Sturmian bounds for H₁₈¹⁷⁺ as a staggered octagonal dumbbell

Nucleus 1 (charge 1) is at (0,0,0.75); nucleus 2 (charge 1) is at (0,0,−0.75); nuclei 3–10 (charge 1) are at height z = 1.5, 1.95 from the z axis, at azimuths 0°, 45°, …, 315°; nuclei 11–18 (charge 1) are at height z = −1.5, 1.95 from the z axis, at azimuths 22.5°, 67.5°, …, 337.5°. They are held fixed. An electron in ℝ³, at distances r₁, …, r₁₈ from them, has H = −½Δ − 1/r₁ − … − 1/r₁₈ in atomic units. We enclose its ground energy E.

Bounds are rounded outwards (lower ones down, upper ones up), and the ratios Mv/v up for E's lower bound and down for its upper one. Gaps and percentages of −E come from the printed bounds.

The point group D₈d makes the sites within {1,2} and {3–18} equivalent. The table gives the distances Rᵢⱼ, the potential of the other charges Zⱼ, and ⟨H⟩ (rounded up) in each nucleus's own 1s orbital. Distances, overlaps and matrices are shown rounded, but used unrounded.
site | to 1,2 | to 3–18 | Σ Zⱼ/Rᵢⱼ | 1s energy
1 | 1.5 | 2.09 (×8), 2.98 (×8) | 7.18 | −7.39
3 | 2.09, 2.98 | 1.49 (×2), 2.76 (×2), 3.09 (×2), 3.60 (×2), 3.70 (×2), 3.9, 4.42 (×2), 4.86 (×2) | 5.74 | −6.02
Site 1 gives E ≤ −7.39, and merging all 18 units of charge gives E ≥ −162.

In the inner product of −½Δ + k²/2, k/rᵢ = Σₙ Pᵢₙ/n, where Pᵢₙ projects on the n² Sturmians of shell n about site i (hydrogen orbitals, all with exponent k). So H ≥ −k²/2 exactly when K = Σ ZᵢPᵢₙ/n is at most k (Birman–Schwinger). Past shell N, replacing 1/n by 1/(N+1) raises K and gives a lower bound on E, while replacing it by 0 gives an upper bound. As Σₙ Pᵢₙ = 1, either leaves a finite matrix.

For N = 1, K ≤ 9 + ½Σ ZᵢPᵢ₁, and that sum's nonzero eigenvalues are those of Mᵢⱼ = S(Rᵢⱼ)Zⱼ, with the overlap S(R) = (1+kR)e^(−kR). For a positive v, the top one lies between the least and greatest (Mv)ᵢ/vᵢ (Collatz–Wielandt). At k = 9.6, S(1.49) = 9.2×10⁻⁶ and the rest are under 0.0005. With v = 1 the greatest ratio is 1.001. So K ≤ 9 + 1.001/2 ≤ 9.6, and E ≥ −46.08.
For the upper bound, K ≥ Σ ZᵢPᵢ₁. At k = 1.83, S(1.49) = 0.243, S(1.5) = 0.241, S(2.09) = 0.105, S(2.76) = 0.039, S(2.98) = 0.028, S(3.09) = 0.023, S(3.60) = 0.010, S(3.70) = 0.0089, S(3.9) = 0.0065, S(4.42) = 0.0028 and S(4.86) = 0.0014. Here are M, with its columns summed over equivalent sites, and a v:
M | 1,2 | 3–18 | v | Mv/v
1 | 1.241 | 1.065 | 3 | 1.950
3 | 0.133 | 1.663 | 2 | 1.863
So K reaches 1.863 ≥ 1.83, and E ≤ −1.67445.

More shells, with k tuned, give these bounds in interval arithmetic. Only functions invariant under D₈d are needed, as the ground state is positive.
N | functions | tail 18/(N+1) | lower | upper | gap/(−E) | time
1 | 2 | 9 | −45.2 | −1.7 | 561% | 30 ms
2 | 7 | 6 | −22.3 | −2.7 | 253% | 40 ms
3 | 16 | 9/2 | −13.9 | −3.8 | 130% | 40 ms
4 | 30 | 18/5 | −9.97 | −4.86 | 66% | 50 ms
6 | 77 | 18/7 | −7.94 | −6.77 | 15% | 60 ms
8 | 156 | 2 | −7.79 | −7.65 | 1.8% | 0.1 s
12 | 452 | 18/13 | −7.764 | −7.749 | 0.19% | 0.6 s
16 | 988 | 18/17 | −7.7606 | −7.7557 | 0.063% | 2.9 s
20 | 1838 | 6/7 | −7.7597 | −7.7572 | 0.032% | 10 s
From N = 12 to 20 the gap falls like N^−3.5. The upper bound passes site 1's −7.39 by N = 8. An uncertified Ritz calculation in 576 Gaussians gives −7.7586.

A cut only misprices the weight beyond it. Here, uncertified, are the N = 20 trial state's weights ⟨Pᵢₙ⟩ in percent, the Gaussians' ⟨1/rᵢ⟩ = −∂E/∂Zᵢ, and the same derivative of the N = 2 lower bound.
site | n=1 | 2 | 3 | 4 | 5 | 6 | 7 | 8 | n>8 | ⟨1/rᵢ⟩ | at N=2
1 | 17.3 | 27.6 | 25.5 | 18.2 | 8.7 | 1.9 | 0.4 | 0.2 | 0.2 | 1.01 | 2.23
3 | 0.3 | 1.3 | 4.8 | 12.5 | 22.6 | 26.6 | 19.3 | 8.5 | 4.1 | 0.408 | 2.50
So ⟨−½Δ⟩ ≈ −7.759 + 2×1.01 + 16×0.408 ≈ 0.79. Cutting only some sites from 12 shells to 2 drops the lower bound from −7.764 to −20.82 for {3–18} (168% of −E) and −7.929 for {1,2} (2.1%).

Taking one nucleus away, with the others fixed, releases its repulsion less the rise in E:
removed | N | new E | repulsion lost | net energy released
1 | 13 | [−6.989, −6.978] | [7.1826, 7.1827] | [6.400, 6.415]
3 | 6 | [−7.52, −6.54] | [5.7420, 5.7421] | [4.52, 5.51]
Losing nucleus 1 provably releases most among these.